A pentomino in the magnetic field B = 5

· ■ ·
■ ■ ■
· ■ ·

These unit squares have the origin at the picture's lower left corner. Bound the lowest eigenvalue λ₁ of the continuum (−i∇ − A)², with curl A = B and hard walls.

Bounds, including that on |A|, are rounded outwards (lower ones down, upper ones up). Percentages come from the printed bounds.

The flux is 5×5/2π = 3.98 quanta. Take A = B(−0.5y + 0.7, 0.5x − 0.8).

hull corner | A/B | squared
(0, 1) | (0.2, −0.8) | 0.68
(1, 0) | (0.7, −0.3) | 0.58
(2, 0) | (0.7, 0.2) | 0.53
(3, 1) | (0.2, 0.7) | 0.53
(3, 2) | (−0.3, 0.7) | 0.58
(2, 3) | (−0.8, 0.2) | 0.68
(1, 3) | (−0.8, −0.3) | 0.73
(0, 2) | (−0.3, −0.8) | 0.73

So |A| ≤ 0.855B, and by the triangle inequality no √λₙ moves faster than 0.855 per unit of B. If the bound so carried for level n exceeds Ritz value n − 1, Lehmann–Goerisch restores tight lower bounds below n. Each step thus spends at least one level. At B = 0, where Lehmann–Goerisch starts the chain from Liu's bound on a higher level, 6.6321 ≤ λ₁ ≤ 6.6335. Each row carries one bound to the next field, checks it against the Ritz value below it, and encloses λ₁ there.

at the old B | new B | carried bound | Ritz | λ₁
λ₂₈ ≥ 90.92 | 0.05 | (√90.92 − 0.04275)² ≥ 90.10 | λ₂₇ ≤ 88.31 | 6.631 to 6.634
λ₂₅ ≥ 84.70 | 0.15 | (√84.70 − 0.0855)² ≥ 83.13 | λ₂₄ ≤ 79.88 | 6.632 to 6.635
λ₂₂ ≥ 78.01 | 0.65 | (√78.01 − 0.4275)² ≥ 70.64 | λ₂₁ ≤ 68.03 | 6.651 to 6.654
λ₂₁ ≥ 67.46 | 0.8 | (√67.46 − 0.12825)² ≥ 65.36 | λ₂₀ ≤ 63.31 | 6.661 to 6.664
λ₁₇ ≥ 61.72 | 1.4 | (√61.72 − 0.513)² ≥ 53.92 | λ₁₆ ≤ 52.74 | 6.723 to 6.726
λ₁₆ ≥ 52.45 | 1.55 | (√52.45 − 0.12825)² ≥ 50.60 | λ₁₅ ≤ 50.15 | 6.744 to 6.747
λ₁₅ ≥ 49.91 | 1.6 | (√49.91 − 0.04275)² ≥ 49.30 | λ₁₄ ≤ 48.49 | 6.752 to 6.754
λ₁₃ ≥ 46.89 | 1.8 | (√46.89 − 0.171)² ≥ 44.57 | λ₁₂ ≤ 44.32 | 6.784 to 6.786
λ₁₁ ≥ 42.95 | 2.15 | (√42.95 − 0.29925)² ≥ 39.11 | λ₁₀ ≤ 38.51 | 6.848 to 6.851
λ₉ ≥ 37.88 | 2.6 | (√37.88 − 0.38475)² ≥ 33.29 | λ₈ ≤ 32.81 | 6.948 to 6.951
λ₈ ≥ 32.67 | 3.2 | (√32.67 − 0.513)² ≥ 27.06 | λ₇ ≤ 26.65 | 7.109 to 7.112
λ₇ ≥ 26.46 | 3.35 | (√26.46 − 0.12825)² ≥ 25.15 | λ₆ ≤ 24.87 | 7.155 to 7.158
λ₆ ≥ 24.74 | 3.95 | (√24.74 − 0.513)² ≥ 19.89 | λ₅ ≤ 19.73 | 7.355 to 7.359
λ₅ ≥ 19.70 | 4.45 | (√19.70 − 0.4275)² ≥ 16.08 | λ₄ ≤ 15.94 | 7.546 to 7.550
λ₃ ≥ 15.63 | 4.95 | (√15.63 − 0.4275)² ≥ 12.43 | λ₂ ≤ 12.14 | 7.757 to 7.762
λ₂ ≥ 12.04 | 5 | (√12.04 − 0.04275)² ≥ 11.74 | λ₁ ≤ 7.784 | 7.7795 to 7.7835

After 16 steps with 1601 quintic functions (8.4 s), 7.7795 ≤ λ₁ ≤ 7.7835, a width of 0.35% of the magnetic shift, which is about 7.7835 − 6.6321 = 1.1514. The Landau bound λ₁ ≥ B reaches 64% of λ₁, and the diamagnetic bound, which is the field-free 6.6321, reaches 85%. Uncertified, the field-free state has the position covariance C ≈ [0.127, 0; 0, 0.127], so its shift B² det C/tr C ≈ 1.59 in the best linear gauge is 1.38 times the true one.